Closed-form bounds for anthanthrene in the Hubbard model

The molecule is C₂₂H₁₂, with the SMILES c1cc2ccc3cc4cccc5ccc6cc(c1)c2c3c6c54. Its 22 carbons, numbered in that order, have one π orbital each, and the 27 bonds are 1–2–…–18, 19–20–21–22, 1–18, 3–19, 6–20, 8–22, 12–22, 15–21 and 17–19. The Hamiltonian is H = −t Σ hᵢⱼ + U Σ nᵢ↑nᵢ↓, where hᵢⱼ = Σσ (c†ᵢσ cⱼσ + h.c.) hops along a bond. Here t = 1 and U = 6, so energies are in units of t.

We bracket E₀, the lowest energy of this finite lattice model with 22 π electrons, from the bond graph and its spectrum. Working figures are rounded, while bounds come from interval arithmetic.

Bounds are rounded outwards (lower ones down, upper ones up), and working figures to the nearest. Gaps and percentages come from the printed bounds, and a percentage after “at least” is rounded down.

The graph is bipartite, with the 11 atoms 1, 3, 5, 7, 9, 11, 13, 15, 17, 20 and 22 on one sublattice and 11 on the other, so by Lieb's theorem the ground state has spin 0. Its adjacency matrix A has no zero eigenvalues, and the eigenvalues are ±x, where y = x² solves y¹¹ − 27y¹⁰ + 309y⁹ − … − 100 = 0. So x = 2.62600, 2.26134, 1.96593, 1.77726, 1.53428, 1.23239, 1.20990, 1.10351, 0.87482, 0.75005 and 0.29096. Dropping the repulsion gives E₀ ≥ −2Σx ≥ −31.253.

Langer and Mattis's bound splits H − 33 by spin, into two copies of Tσ + 1.5Σsᵢ(nᵢσ − ½), where Tσ is one spin's hopping and sᵢ = 2nᵢ,−σ − 1 = ±1 is conserved. With s the diagonal matrix of those signs, each is at least −½tr√(A² + 2.25 − 1.5(As + sA)). Changing sign on one sublattice reverses only the last term, so by concavity it can be dropped:
E₀ ≥ 33 − tr√(A² + 2.25) ≈ 33 − 2(3.0242 + 2.7136 + 2.4728 + 2.3257 + 2.1457 + 1.9413 + 1.9271 + 1.8622 + 1.7365 + 1.6771 + 1.5280) = −13.7084, and the certified bound is E₀ ≥ −13.709.

Counting closed walks avoids the eigenvalues. From tr A² = 54, Jensen's inequality gives E₀ ≥ 33 − 22√(27/11 + 2.25) ≥ −14.718. The graph has 27 bonds, 42 two-bond paths, 66 three-bond paths, 10 three-armed stars and six 6-cycles, so tr A⁴ = 2×27 + 4×42 = 222 and tr A⁶ = 2×27 + 12×42 + 6×66 + 12×10 + 12×6 = 1146. The Gauss rule with these moments of y = x² has nodes at the roots of 82y² − 551y + 525, 1.1494 and 5.5701, with weights 15.5049 and 6.4951. It can only overestimate √(y + 2.25), whose fourth derivative is negative, so E₀ ≥ −13.751, which recovers 96% of the 1.009 that Jensen lost.

For upper bounds, let the two spins fill the negative levels of −A with opposite staggered potentials ±Δ. At Δ = 2.6, with ω = √(x² + Δ²), each eigenvalue ±x contributes −x²/ω to the hopping energy and Δ/ω to the total staggered moment.

x | eigenvalues | ω | x²/ω | Δ/ω
2.62600 | 2 | 3.69539 | 1.86608 | 0.70358
2.26134 | 2 | 3.44582 | 1.48402 | 0.75454
1.96593 | 2 | 3.25958 | 1.18570 | 0.79765
1.77726 | 2 | 3.14939 | 1.00294 | 0.82556
1.53428 | 2 | 3.01894 | 0.77975 | 0.86123
1.23239 | 2 | 2.87729 | 0.52785 | 0.90363
1.20990 | 2 | 2.86773 | 0.51046 | 0.90664
1.10351 | 2 | 2.82449 | 0.43113 | 0.92052
0.87482 | 2 | 2.74323 | 0.27898 | 0.94779
0.75005 | 2 | 2.70603 | 0.20790 | 0.96082
0.29096 | 2 | 2.61623 | 0.03236 | 0.99380

The hopping energy is −16.61434, and the moment per atom is m = 0.870524. Each atom's double occupancy is (1 − mᵢ²)/4, and uneven moments only lower the total, so this spin-density wave's repulsion is at most 33(1 − m²) ≈ 7.99220, and E₀ ≤ −8.622. A self-consistent unrestricted determinant reaches −8.639, with |n↑ − n↓| = 0.89 (1, 2, 4, 5, 7, 9, 10, 11, 13, 14, 16, 18), 0.85 (19, 22) and 0.84 (3, 6, 8, 12, 15, 17, 20, 21) on the atoms in brackets.

A product of singlets puts the six-electron ground state on the hexagons {1, 2, 3, 17, 18, 19} and {6, 7, 8, 20, 21, 22} (at most −2.6485 each) and the two-electron one on 4–5, 9–10, 11–12, 13–14 and 15–16 (3 − √13 = −0.6056 each). The other 10 bonds average to zero, so E₀ ≤ −8.324.

With the unrestricted determinant, −13.709 ≤ E₀ ≤ −8.639, a gap of 59% of that state's binding energy from separate atoms. A matrix-product state of bond dimension 200 reaches −10.763, so at least 41% of that gap is on the upper side. The ground state is also a trial state at any other U′, with energy E₀ + (U′ − 6)D, where D = Σ⟨nᵢ↑nᵢ↓⟩. Langer and Mattis's bound is −21.054 at U′ = 2.5 and −7.174 at U′ = 14, so (−7.174 + 10.763)/8 ≤ D ≤ (−10.763 + 21.054)/3.5. The mean double occupancy D/22 therefore lies between 0.020 and 0.134.